Delsarte–Yudin bounds for 11 pure states on ℂP⁴ with the frame potential (1 − r²)³

N = 11 pure states of a system with 5 levels act as classical particles. Unit vectors x and y have the distance r = √(1 − |⟨x,y⟩|²). The energy E sums (1 − r²)³ over all 55 pairs, and E₀ is its minimum.

Bounds are rounded outwards (lower ones down, upper ones up) after allowing for numerical error, which can move even a round value. Gaps come from the printed bounds.

With t = |⟨x,y⟩|², a pair has f(t) = t³. The zonal polynomials of ℂP⁴ are P₁ = (5t − 1)/4, P₂ = (21t² − 12t + 1)/10, P₃ = (84t³ − 84t² + 21t − 1)/20, P₄ = (330t⁴ − 480t³ + 216t² − 32t + 1)/35, … By the addition theorem, each structure factor S_k = 1 + (2/11) Σ_pairs P_k(t) is a sum of squares. For h = Σ c_k P_k,
E = 60.5 c₀ − 5.5 h(1) + Σ_pairs (f − h) + 5.5 Σ_(k≥1) c_k S_k,
so E₀ ≥ 60.5 c₀ − 5.5 h(1) if h ≤ f and c₁, c₂, … ≥ 0.

Where should h touch f? The uniform moments are ⟨t^j⟩ = 1/5, 1/15, … If S₁ to S_m vanished, a particle's 10 partners would have Σ t^j = 11⟨t^j⟩ − 1 = 6/5, −4/15, … up to j = m. Rule m, the Gauss or Radau quadrature for these sums, puts w partners at each root t of a polynomial. As f's derivatives are nonnegative, its Hermite interpolant there is an h ≤ f. Each has c_k ≥ 0, and proves E₀ ≥ 5.5 Σ w f. The last column is the rule's own 1 + Σ w P_(m+1)(t), which no real configuration can make negative. All entries are calculated from the unrounded t and w.
m | polynomial | t (w) | f(t) | lower bound | S_(m+1)
1 | 25t − 3 | 3/25 (10) | 0.001728 | 0.0950399999 | 0.86
At m = 2, the rule has a root outside (0, 1). Rule 1 has S₃ = 1.2, S₄ = 0.86, S₅ = 1.1, S₆ = 1.0, S₇ = 0.98, and nothing negative up to k = 12, so by duality those degrees add nothing.

The best of 1000 numerical descents has, numerically, the same distances around every particle. Its pairs lie at t = 3/25 (×55), where f = 0.001728. Its verified energy gives 0.0950399999 ≤ E₀ ≤ 0.0950400001. Relative to the upper bound, the gap is under 10⁻⁵% at degree 1.

This configuration is thus optimal to the accuracy shown. Numerically it has S₁ = 0, S₂ = 0.862, S₃ = 1.23.